Proving the ground-state spin of ions of spin 1/2 and 3/2 joined by a ligand at 90° as the hopping varies

The cluster has six orbitals and eight electrons, with model parameters in eV:
- ion A: orbital d₁ at ε = −1; U = 3
- ligand L: orbitals x and y at ε = −6; U = 4, J = 1.2
- ion B: orbitals d₁, d₂ and d₃ at ε = −5; U = 3, J = 0.5
Each atom has Σ εᵢnᵢ + U Σ nᵢ↑nᵢ↓, plus Kanamori's (U − 5J/2)nᵢnⱼ − 2J Sᵢ·Sⱼ + J(c†ᵢ↑c†ᵢ↓cⱼ↓cⱼ↑ + h.c.) for each pair of its orbitals. The hopping −t Σσ (c†ᵢσ cⱼσ + h.c.) has t = 0.71 for A(d₁)–L(x), A(d₁)–L(y) and B(d₁)–L(y); t = −0.71 for B(d₁)–L(x).

Let H(λ) be this Hamiltonian with every hopping multiplied by λ. E(S) is the finite model's lowest energy with eight electrons and total spin S. Which spin is lowest at each point of 1.6 ≤ λ ≤ 2.4?

Lower bounds are rounded down, intervals where the spin is proved are rounded inwards, and those that contain a crossing outwards. Percentages come from the printed intervals.

Values on a grid prove nothing in between, but each E is a minimum of functions linear in λ, and so is concave. It therefore lies above the chord through any two lower bounds, between their points, and below the straight line ⟨H(λ)⟩ of any one trial state, whose slope is that state's hopping energy per unit λ. The lower bounds below come from verified Cholesky factorizations (the numbers of multiplets are 105 for S = 0 and 15 for S = 2; 0.1 s in all), and the lines from the lowest state at each point, rounded upwards.

λ | E(0) ≥ | line above E(0) | E(2) ≥ | line above E(2) | other spins ≥
1.6 | −24.8027 | −20.8863 − 2.4476λ | −25.2640 | −22.5705 − 1.6833λ | −25.2104
2 | −25.8059 | −20.6834 − 2.5611λ | −25.9578 | −22.4011 − 1.7783λ | −25.8811
2.2 | −26.3226 | −20.5925 − 2.6045λ | −26.3169 | −22.3315 − 1.8115λ | −26.2981
2.4 | −26.8473 | −20.5075 − 2.6415λ | −26.6820 | −22.2702 − 1.8382λ | −26.8225

The lines above E(2) from λ = 1.6 and 2 meet at λ ≈ 1.78316, at a height of −25.5721. The nearest rival chord, under the other spins, is at −25.5175 there and clears both ends too, so S = 2 on that whole interval. Between λ = 2 and 2.2, the chord under E(0) minus the line −22.4011 − 1.7783λ above E(2) goes from 0.1518 to −0.00924, which gives S = 2 from 2 up to 2.188. Between λ = 2.2 and 2, the chord under E(2) minus the line −20.5925 − 2.6045λ above E(0) goes from 0.0055 to −0.1563, which gives S = 0 from 2.2 down to 2.19321. The points were chosen one at a time, each near the middle of a long stretch that was still open. Using every interval's chords and the lines from its two ends, they decide this much:

point added | proved | share of the range left open
1.6 and 2.4 | S = 2 on (1.6, 1.76); S = 0 on (2.361, 2.4) | 75%
2 | S = 2 on (1.6, 2.133); S = 0 on (2.315, 2.4) | 23%
2.2 | S = 2 on (1.6, 2.19248); S = 0 on (2.19321, 2.4) | 0.091%

The quintet and the singlet cross somewhere in 2.19248 ≤ λ ≤ 2.19321. At λ = 2.2 their lines' slopes are −1.8115 and −2.6045, so raising λ favours the singlet.